The best order of 8 unequal parallel dipoles in a linear harmonic trap

8 classical particles move on the x axis: 2 of kind A (moment q = 2, trap energy 0.5x²), 4 of kind B (moment q = 2, trap energy 2x²) and 2 of kind C (moment q = 3, trap energy 2x²). A pair at distance r adds qq′/r³. Find the order in the ground state, and enclose its energy E₀.

Bounds, including the cost of other orders, are rounded outwards (lower ones down, upper ones up), and the closest rival's energy down and its slack up. Percentages come from the printed bounds.

Clusters first. Write each trap energy as kx²/2. The k total 26, so Lagrange's identity bounds the trap energy below by Σ_pairs kk′r²/52, and each pair can be minimized alone.
pair | number | energy | best r | minimum
AA | 1 | (1/52)r² + 4/r³ | 3.154 | 0.3188
AB | 8 | (1/13)r² + 4/r³ | 2.39 | 0.7324
AC | 4 | (1/13)r² + 6/r³ | 2.592 | 0.8614
BB | 6 | (4/13)r² + 4/r³ | 1.811 | 1.6826
BC | 8 | (4/13)r² + 6/r³ | 1.964 | 1.9789
CC | 1 | (4/13)r² + 9/r³ | 2.13 | 2.3273
So E₀ ≥ 37.87. The sum of a triple's three such pair energies has the minimum (certified as below) ABA 1.914 (×4), ACA 2.233 (×2), ABB 3.641 (×12), ABC 4.051 (×16), ACC 4.721 (×2), BBB 6.665 (×4), BBC 7.284 (×12), CBC 7.930 (×4). Each pair lies in 6 triples, and dividing the total by 6 gives E₀ ≥ 45.97. The 70 clusters of 4, divided by 15, give 53.65. The 56 clusters of 5, divided by 20, give 61.00.

In a fixed order each pair energy is convex in x′ − x, so it lies above its tangent at trial positions, a constant force 3qq′/r⁴. The particles then decouple. With G the net force on one from the others, minimizing kx²/2 − Gx gives E ≥ E_trial − Σ (kx − G)²/(2k) for that whole order. Take ACBBBBCA at −3.98, −2.48, −1.38, −0.45, 0.45, 1.38, 2.48, 3.98. For each later particle, a row gives the distance, the pair energy and the force on that particle.
A₁ | 1.5, 1.778, 3.556 | 2.6, 0.228, 0.263 | 3.53, 0.091, 0.077 | 4.43, 0.046, 0.031 | 5.36, 0.026, 0.015 | 6.46, 0.022, 0.01 | 7.96, 0.008, 0.003
C₂ | 1.1, 4.508, 12.294 | 2.03, 0.717, 1.06 | 2.93, 0.239, 0.244 | 3.86, 0.104, 0.081 | 4.96, 0.074, 0.045 | 6.46, 0.022, 0.01
B₃ | 0.93, 4.973, 16.042 | 1.83, 0.653, 1.07 | 2.76, 0.19, 0.207 | 3.86, 0.104, 0.081 | 5.36, 0.026, 0.015
B₄ | 0.9, 5.487, 18.29 | 1.83, 0.653, 1.07 | 2.93, 0.239, 0.244 | 4.43, 0.046, 0.031
B₅ | 0.93, 4.973, 16.042 | 2.03, 0.717, 1.06 | 3.53, 0.091, 0.077
B₆ | 1.1, 4.508, 12.294 | 2.6, 0.228, 0.263
C₇ | 1.5, 1.778, 3.556
particle | G | kx | slack
A₁ | −3.955 | −3.98 | 0.00031
C₂ | −10.178 | −9.92 | 0.0083
B₃ | −4.858 | −5.52 | 0.055
B₄ | −2.456 | −1.8 | 0.054
B₅ | 2.456 | 1.8 | 0.054
B₆ | 4.858 | 5.52 | 0.055
C₇ | 10.178 | 9.92 | 0.0083
A₈ | 3.955 | 3.98 | 0.00031
The rows' pair energies sum to 2.199 + 5.664 + 5.946 + 6.425 + 5.781 + 4.736 + 1.778, and the trap adds 48.870. The minimum for ACBBBBCA is therefore in [81.16, 81.40].

trial for ACBBBBCA | lower | upper | gap/E₀
equal spacing 1.1 from −3.85, matched to the equilibrium | −50 | 88 | 170%
equilibrium rounded to 0.1 | 64 | 82 | 22%
equilibrium rounded to 0.01 | 81.16 | 81.40 | 0.29%
equilibrium rounded to 0.001 | 81.3905 | 81.3927 | 0.0027%
Measured from the final upper bound, the cluster bounds leave 53%, 44%, 34% and 25%.

The closest rival, ABCBBBCA, taken at −3.91, −2.53, −1.44, −0.43, 0.48, 1.4, 2.5, 4, has the unbalanced forces −0.025, −0.171, −0.036, 0.872, −0.828, 0.006, 0.215, −0.042, so it can't go below its energy less its slack, 83.135 − 0.192 = 82.943. Certifying all 216 orders (up to reflection) at their equilibria, in interval arithmetic, took 0.5 s. The table has the lowest 14 and the highest two.
rank | order | spacings | E, at least
1 | ACBBBBCA | 1.50, 1.11, 0.92, 0.90, 0.92, 1.11, 1.50 | 81.3926
2 | ABCBBBCA | 1.38, 1.09, 1.01, 0.90, 0.92, 1.10, 1.50 | 83.13
3 | ABBBBCCA | 1.38, 1.00, 0.92, 0.90, 1.01, 1.20, 1.49 | 83.30
4 | ABBCBBCA | 1.38, 1.00, 1.01, 0.99, 0.92, 1.10, 1.49 | 83.92
5 | ABBBCBCA | 1.38, 1.00, 0.92, 0.99, 1.01, 1.10, 1.49 | 83.96
6 | ABCBBCBA | 1.38, 1.09, 1.01, 0.90, 1.01, 1.09, 1.38 | 84.89
7 | AACBBBBC | 1.30, 1.27, 1.06, 0.91, 0.90, 0.94, 1.15 | 85.12
8 | ABBCBCBA | 1.38, 1.00, 1.01, 0.99, 1.01, 1.09, 1.38 | 85.71
9 | AABBBBCC | 1.31, 1.16, 0.96, 0.91, 0.90, 1.03, 1.25 | 85.80
10 | ABBBCCBA | 1.38, 1.00, 0.92, 0.99, 1.11, 1.09, 1.38 | 85.87
11 | AABCBBBC | 1.30, 1.16, 1.05, 1.00, 0.90, 0.94, 1.15 | 86.47
12 | ABBCCBBA | 1.38, 1.00, 1.01, 1.08, 1.01, 1.00, 1.38 | 86.66
13 | AABBBCBC | 1.31, 1.16, 0.96, 0.91, 0.99, 1.02, 1.15 | 86.76
14 | AABBCBBC | 1.31, 1.16, 0.96, 1.00, 0.99, 0.94, 1.15 | 86.98
215 | BBBAACCB | 1.00, 0.89, 0.84, 0.85, 0.93, 1.07, 1.09 | 121.33
216 | BBCAACBB | 1.00, 0.97, 0.93, 0.85, 0.93, 0.97, 1.00 | 122.58
The first equilibrium's energy is at most 81.3927. So 81.3926 ≤ E₀ ≤ 81.3927, and the ground state is ACBBBBCA. Any inequivalent order costs at least 1.7 more, about 2.1% of E₀.